A lower bound on the ²D° energy of Xe⁴⁷⁺, starting from three moments of the distance between electrons

In Xe⁴⁷⁺, N = 7 electrons move around a fixed nucleus of charge Z = 54. In atomic units their nonrelativistic Hamiltonian is H = Σ h_i + Σ 1/r_ij, with h = −½∇² − Z/r and the second sum over the 21 pairs. We bound E, the lowest energy with total spin S = 1/2, orbital angular momentum L = 2 and odd parity, in the continuum and not just in a basis set. H conserves those and the z components of S and L, so we fix them all. States and levels of H always mean those of this sector. Working is shown rounded, but the final bounds have been verified in interval arithmetic from the exact integrals. Bounds on E are rounded outwards, and the windows between them come from the printed numbers. Some other working uses unrounded values, so its last digits may not match, and a number printed as zero may only be small.

Shells and pairs
The levels of h are −Z²/2n², which is −1458 for the K shell (1s) and −364.5 for the L shell (2s and 2p). Call everything orthogonal to them external, or X. There h ≥ −Z²/18 = −162.0. The lowest occupation of the shells is K²L⁵, with a one-electron energy of −(13/8)Z² = −4738.5. Its only ²D° term comes from the configuration 1s² 2s² 2p³.

The mean of any function of r₁₂ in a pair state is a combination of the direct and exchange radial integrals F^k and G^k of its k-th Legendre component. For Z = 1 these are:
integral | r₁₂ | 1/r₁₂ | 1/r₁₂²
F⁰(1s,1s) | 35/16 | 5/8 | 2/3
F⁰(1s,2s) | 1007/162 | 17/81 | 0.09007
G⁰(1s,2s) | −896/19683 | 16/729 | 512/10935
F⁰(1s,2p) | 2549/486 | 59/243 | 0.08833
G¹(1s,2p) | −896/2187 | 112/2187 | 256/3645
F⁰(2s,2s) | 2167/256 | 77/512 | 4/105
F⁰(2s,2p) | 2001/256 | 83/512 | 17/420
G¹(2s,2p) | −837/256 | 45/512 | 3/56
F⁰(2p,2p) | 1815/256 | 93/512 | 11/210
F²(2p,2p) | −165/256 | 45/512 | 2/21

They scale as 1/Z, Z and Z². Here are the pair states at Z = 54, with the mean number of pairs that the ²D° term has in each.
pair | number | integrals | ⟨r₁₂⟩ | ⟨1/r₁₂⟩ | ⟨1/r₁₂²⟩
1s² ¹S | 1 | F⁰ | 0.04051 | 33.75 | 1944
1s2s ¹S | 1 | F⁰ + G⁰ | 0.1143 | 12.52 | 399.2
1s2s ³S | 3 | F⁰ − G⁰ | 0.1160 | 10.15 | 126.1
1s2p ¹P° | 3/2 | F⁰ + (1/3)G¹ | 0.09460 | 14.03 | 325.8
1s2p ³P° | 9/2 | F⁰ − (1/3)G¹ | 0.09966 | 12.19 | 189.3
2s² ¹S | 1 | F⁰ | 0.1568 | 8.121 | 111.1
2s2p ¹P° | 3/2 | F⁰ + (1/3)G¹ | 0.1246 | 10.34 | 170.1
2s2p ³P° | 9/2 | F⁰ − (1/3)G¹ | 0.1649 | 7.172 | 65.96
2p² ¹S | 0 | F⁰ + (2/5)F² | 0.1265 | 11.71 | 263.8
2p² ³P | 3/2 | F⁰ − (1/5)F² | 0.1337 | 8.859 | 97.20
2p² ¹D | 3/2 | F⁰ + (1/25)F² | 0.1308 | 9.998 | 163.9
The pairs 2s² ¹S and 2p² ¹S have the same symmetry. The element between them, −G¹(2s,2p)/√3, is 0.03496 for r₁₂ and −2.740 for 1/r₁₂.

The upper bound
Summed over the pairs, the repulsion is 33.75 + 12.52 + 3·10.15 + (3/2)·14.03 + (9/2)·12.19 + 8.121 + (3/2)·10.34 + (9/2)·7.172 + (3/2)·8.859 + (3/2)·9.998 = 236.8, so the hydrogenic state has the energy −4501.7. With Z − q in place of Z in its orbitals, it has −(13/8)(Z² − q²) + 4.385(Z − q). That is least at q = 1.35, and gives E ≤ −4504.6. Hydrogenic orbitals with the separate charges 53.6 for 1s, 52.2 for 2s and 51.1 for 2p, made orthogonal in order of n, give E ≤ −4506.3.

A first lower bound
Bazley's inequality says that 1/r₁₂ ≥ Π(Π r₁₂ Π)⁻¹Π for any projector Π on pair states. For each pair we may choose Π according to where the other electrons are, since that commutes with everything that acts on the pair. Take Π to project on the KK, KL or LL pair states, whichever makes the number of K electrons 2. The resulting Hamiltonian conserves the occupation of the shells. With two K electrons, each pair within the K and L shells keeps a repulsion of 1/⟨r₁₂⟩. The exception is 2s² ¹S with 2p² ¹S, whose 2 × 2 matrix has to be inverted. That gives them 6.798 and 8.423, with −1.878 between them. All other pairs keep nothing.

In K²L⁵ the repulsion kept is 24.69 + 8.751 + 3·8.624 + (3/2)·10.57 + (9/2)·10.03 + 6.798 + (3/2)·8.028 + (9/2)·6.063 + (3/2)·7.481 + (3/2)·7.644 = 189.1, which gives an energy of −4549.4. In K²L⁴X, the K and L electrons must have spin 0 or 1. Of such terms, 1s² 2s² 2p² with 1s² 2p⁴ ³P keeps the least repulsion, 24.69 + 8.751 + 3·8.624 + 10.57 + 3·10.03 + 6.798 + 8.028 + 3·6.063 + 7.481 = 140.5 in 1s² 2s² 2p², likewise 151.5 in 1s² 2p⁴, and −1.1 between them. The lower eigenvalue of that matrix is 140.4. In the same way, each other occupation that occurs in the sector has a floor under its energy.
occupation | one-electron energy ≥ | lowest term | repulsion kept | floor
K²L⁴X | −4536.0 | 1s² 2s² 2p² with 1s² 2p⁴ ³P | 140.4 | −4395.6
K²L³X² | −4333.5 | 1s² 2s² 2p with 1s² 2p³ ²P° | 99.3 | −4234.2
KL⁵X | −3442.5 | – | 0 | −3442.5
KL⁴X² | −3240.0 | – | 0 | −3240.0
L⁶X | −2349.0 | – | 0 | −2349.0
L⁵X² | −2146.5 | – | 0 | −2146.5
Of the remaining occupations that symmetry doesn't rule out, K²L²X³ has the lowest floor, −4065.3.
Every floor is higher, so E ≥ −4549.4.

Spending the spare energy
The other occupations have energy to spare, and we can trade it for more repulsion in the lowest one. Write V = 1/r₁₂, W = Π(Π r₁₂ Π)⁻¹Π and Q = 1 − Π. Bazley's inequality loses Δ = ΠVΠ − W. For any operator Y, expanding (1 − r₁₂Y)†V(1 − r₁₂Y) ≥ 0 gives V ≥ Y + Y† − Y†r₁₂Y. With Y = (1 − τ)W + τVΠ, that is V ≥ ΠVΠ − (1 − τ)²Δ + τ(QVΠ + ΠVQ). The last term takes the pair out of Π, and we remove it by completing a square with any κ > 0:
V ≥ ΠVΠ − (1 − τ)²Δ − τ²σ²/κ − κQ, where σ² = ΠV²Π − (ΠVΠ)².
The best τ is Δκ/(Δκ + σ²), which recovers τΔ. In return, a pair that is outside Π now attracts with strength κ. We use this only where the other electrons' shells are those of K²L⁵ less a pair in Π, with its own κ and τ for KK, KL and LL pairs, and keep Bazley's inequality elsewhere.

For example, 1s2p ³P° has Δ = 12.19 − 1/0.09966 = 2.15 and σ² = 189.3 − 12.19² = 40.7. For small κ a class of pairs recovers about κΔ²/σ². Q can be divided as well. Let a pair with both electrons external pay κ′ in place of κ. If σ′² is the share of σ² that comes from such states, then σ²/κ becomes (σ² − σ′²)/κ + σ′²/κ′. Finding σ′² takes further exact integrals, beyond the three moments. Summed over the pairs:
pairs | Δ | σ² | σ′² | Δ²/σ²
KK | 9.06 | 805 | 559 | 0.10
KL | 23.2 | 688 | 255 | 0.78
LL | 15.4 | 322 | 174 | 0.73

Each other occupation pays for every pair whose removal leaves the same shells as removing a pair from K²L⁵. Its spare energy, the height of its floor above −4549.4, has to cover both that payment and the gain in the bound.
occupation | spare energy | payment
K²L⁴X | 153.7 | 2κ_KL + 4κ_LL
K²L³X² | 315.2 | κ′_LL
KL⁵X | 1107 | κ_KK + 5κ_KL
KL⁴X² | 1309 | κ′_KL
L⁶X | 2200 | 6κ_KK
L⁵X² | 2403 | κ′_KK

The occupation with the least to spare for each payment is K²L⁴X. A unit of its spare energy buys at first 0.78/2 = 0.39 from KL pairs or 0.73/4 = 0.18 from LL pairs, if κ′ = κ. It pays nothing for KK pairs, so only the other occupations limit κ_KK. We optimize the prices in several forms, to two digits, and note which occupation has the least left over.
form | κ_KK | κ_KL | κ_LL | κ′_KK | κ′_KL | κ′_LL | least left over | gain
all equal | 22 | 22 | 22 | 22 | 22 | 22 | K²L⁴X | 19.6
only KK pairs | 360 | 0 | 0 | 360 | 0 | 0 | L⁶X | 7.3
only KK and KL pairs | 360 | 65 | 0 | 360 | 65 | 0 | K²L⁴X | 23.2
only KK and LL pairs | 360 | 0 | 34 | 360 | 0 | 34 | K²L⁴X | 16.8
κ′ = κ in each class | 360 | 39 | 12 | 360 | 39 | 12 | K²L⁴X | 26.1
all free | 360 | 36 | 12 | 2300 | 1200 | 280 | K²L⁴X | 31.8

The proof
KK pairs: σ²/κ is 246/360 + 559/2300 = 0.927, so take τ = 0.91 ≈ 9.06/(9.06 + 0.927). The loss is 0.09²·9.06 + 0.91²·0.927 = 0.841.
KL pairs: σ²/κ is 434/36 + 255/1200 = 12.3, so take τ = 0.65 ≈ 23.2/(23.2 + 12.3). The loss is 0.35²·23.2 + 0.65²·12.3 = 8.02.
LL pairs: σ²/κ is 148/12 + 174/280 = 13.0, so take τ = 0.54 ≈ 15.4/(15.4 + 13.0). The loss is 0.46²·15.4 + 0.54²·13.0 = 7.03.
So K²L⁵ keeps a repulsion of 236.8 − 15.9 = 220.9, for an energy of −4517.6. After paying, the lowest other floors are −4395.6 − 2·36 − 4·12 = −4515.6 for K²L⁴X, −4234.2 − 280 = −4514.2 for K²L³X² and −2349.0 − 6·360 = −4509.0 for L⁶X.

Result
−4517.7 ≤ E ≤ −4506.3. The window of 11.4 is 4.8% of the hydrogenic state's repulsion, where Bazley's inequality alone left 43.1.